Casimir bounds for Mn₁₃ as a 13-site fragment of the honeycomb lattice

All 13 sites are Mn²⁺ (s = 5/2). H = Σ J Sᵢ·Sⱼ over 13 bonds (model values, cm⁻¹):
J = 6 on 2–3, 11–12
J = 3 on 1–3, 2–5, 4–5, 4–7, 5–8, 6–7, 7–9, 8–10, 9–10, 10–11, 12–13
Bound E₀, the lowest of its 1.3×10¹⁰ energies, by splitting H into solvable pieces.

Bounds, including those in the coupled state's steps, are rounded outwards (lower ones down, upper ones up). Gaps, the slack and its shares come from the printed numbers.

If H is a sum of pieces, E₀ is at least the sum of their lowest eigenvalues. S(A) sums the spins on the sites A, so S(A)² = Σ s(s+1) + 2Σ Sᵢ·Sⱼ. Two such spins of sizes a and b, coupled to c (written a ⊗ b → c), have S(A)·S(B) = [c(c+1) − a(a+1) − b(b+1)]/2. Images are under (1 13)(2 11)(3 12)(4 9)(5 10).

Minimizing each bond, E₀ ≥ −11×3×(5/2)×(5/2 + 1) − 2×6×(5/2)×(5/2 + 1) = −393.75. That would need S₅·S(2,4,8) = −3×8.75 = −26.25, below its minimum −21.25.

A star is a site with some of its neighbours. A linear program shares the couplings among stars:
  3 S₇·S(4,6,9) ≥ −3×(5/2)×(15/2 + 1) = −63.75
  3 S₂·S(3,5) ≥ −3×(5/2)×(5 + 1) = −45; likewise S₁₁·S(10,12)
  3 S₃·S(1,2) ≥ −3×(5/2)×(5 + 1) = −45; likewise S₁₂·S(11,13)
  3 S₅·S(4,8) ≥ −3×(5/2)×(5 + 1) = −45; likewise S₁₀·S(8,9)
Pairs in several pieces get their full J: 2×3 = 6 on 2–3 (and pairs equivalent by symmetry). So E₀ ≥ −63.75 − 2×45 − 2×45 − 2×45 = −333.75.

Any state's mean energy bounds E₀ from above. A collinear state with 3, 5, 7, 10, 12 down satisfies every bond and gives −2×37.5 − 11×18.75 = −281.25. In a coupled state Sᵢ acts as gᵢS(A) (projection theorem), with g = 1 at first. Joining A to B adds the energy K times the product S(A)·S(B), where K = Σ J gᵢgⱼ over the bonds between them:
  Align S(1,2) to 5: g = 1/2.
  Align S(4,6,9) to 15/2: g = 1/3.
  Align S(11,13) to 5: g = 1/2.
  S(4,6,9) with S₇, 15/2 ⊗ 5/2 → 5: product (30 − 63.75 − 8.75)/2 = −21.25, K = 3×3×(1/3) = 3, energy −63.75; g scales by (63.75 − 21.25)/30 = 17/12 and −5/12.
  S(11,13) with S₁₂, 5 ⊗ 5/2 → 5/2: product (8.75 − 30 − 8.75)/2 = −15, K = 6×(1/2) + 3×(1/2) = 4.5, energy −67.5; g scales by (30 − 15)/8.75 = 12/7 and −5/7.
  S(4,6,7,9) with S₈, 5 ⊗ 5/2 → 15/2: product (63.75 − 30 − 8.75)/2 = 12.5, K = 0, energy 0; g scales by (30 + 12.5)/63.75 = 2/3 and 1/3.
  S(1,2) with S₃, 5 ⊗ 5/2 → 5/2: product (8.75 − 30 − 8.75)/2 = −15, K = 3×(1/2) + 6×(1/2) = 4.5, energy −67.5; g scales by (30 − 15)/8.75 = 12/7 and −5/7.
  S(1,2,3) with S(4,6,7,8,9), 5/2 ⊗ 15/2 → 10: product (110 − 8.75 − 63.75)/2 = 18.75, K = 0, energy 0; g scales by (8.75 + 18.75)/110 = 1/4 and 3/4.
  S(1,2,3,4,6,7,8,9) with S₅, 10 ⊗ 5/2 → 15/2: product (63.75 − 110 − 8.75)/2 = −27.5, K = 3×(3/14) + 3×(17/72) + 3×(1/4) = 353/168, energy < −57.78; g scales by (110 − 27.5)/63.75 = 22/17 and −5/17.
  S(1…9) with S(11,12,13), 15/2 ⊗ 5/2 → 10: product (110 − 63.75 − 8.75)/2 = 18.75, K = 0, energy 0; g scales by (63.75 + 18.75)/110 = 3/4 and 1/4.
  S(1…9,11,12,13) with S₁₀, 10 ⊗ 5/2 → 15/2: product (63.75 − 110 − 8.75)/2 = −27.5, K = 3×(33/136) + 3×(11/48) + 3×(3/14) = 3919/1904, energy < −56.60.
So E₀ ≤ −63.75 − 2×67.5 − 57.78 − 56.60 = −313.13, with S = 15/2.

method | certified E₀ | relative gap to −319.89
13 bonds | ≥ −393.75 | 23%
+ 19 stars | ≥ −333.75 | 4.3%
+ mixtures of S(A)², S(B)², S(A)·S(B) on pairs, ≤ 6 connected sites, stars or bicliques (0.5 s) | ≥ −333.75 | 4.3%
SDP, ⟨O†O⟩ ≥ 0 for O linear in the spins (43 moments, <0.1 s) | ≥ −393.76 | 23%
SDP, O quadratic (1619 moments, 3 s) | ≥ −320.49 | 0.19%
collinear | ≤ −281.25 | 12%
coupled | ≤ −313.13 | 2.1%
matrix-product state (80 multiplets kept, S = 15/2, 3 s) | ≤ −319.89 | 0

Uncertified ⟨Sᵢ·Sⱼ⟩, averaged over images, in the matrix-product state (coupled state in brackets): −7.19 (−7.50) on 1–3, −7.62 (−7.50) on 2–3, −6.51 (−5.89) on 2–5, −6.97 (−6.40) on 4–5, −6.86 (−7.08) on 4–7, −6.95 (−6.77) on 5–8, −7.21 (−7.08) on 6–7. The last split's slack, −319.89 + 333.75 = 13.86, divides among its pieces by how far their means in that state (from unrounded correlations) exceed their minima:
piece | mean | minimum | share with images
3 S₅·S(4,8) | −41.74 | −45 | 47%
3 S₂·S(3,5) | −42.38 | −45 | 38%
3 S₃·S(1,2) | −44.42 | −45 | 8%
3 S₇·S(4,6,9) | −62.80 | −63.75 | 7%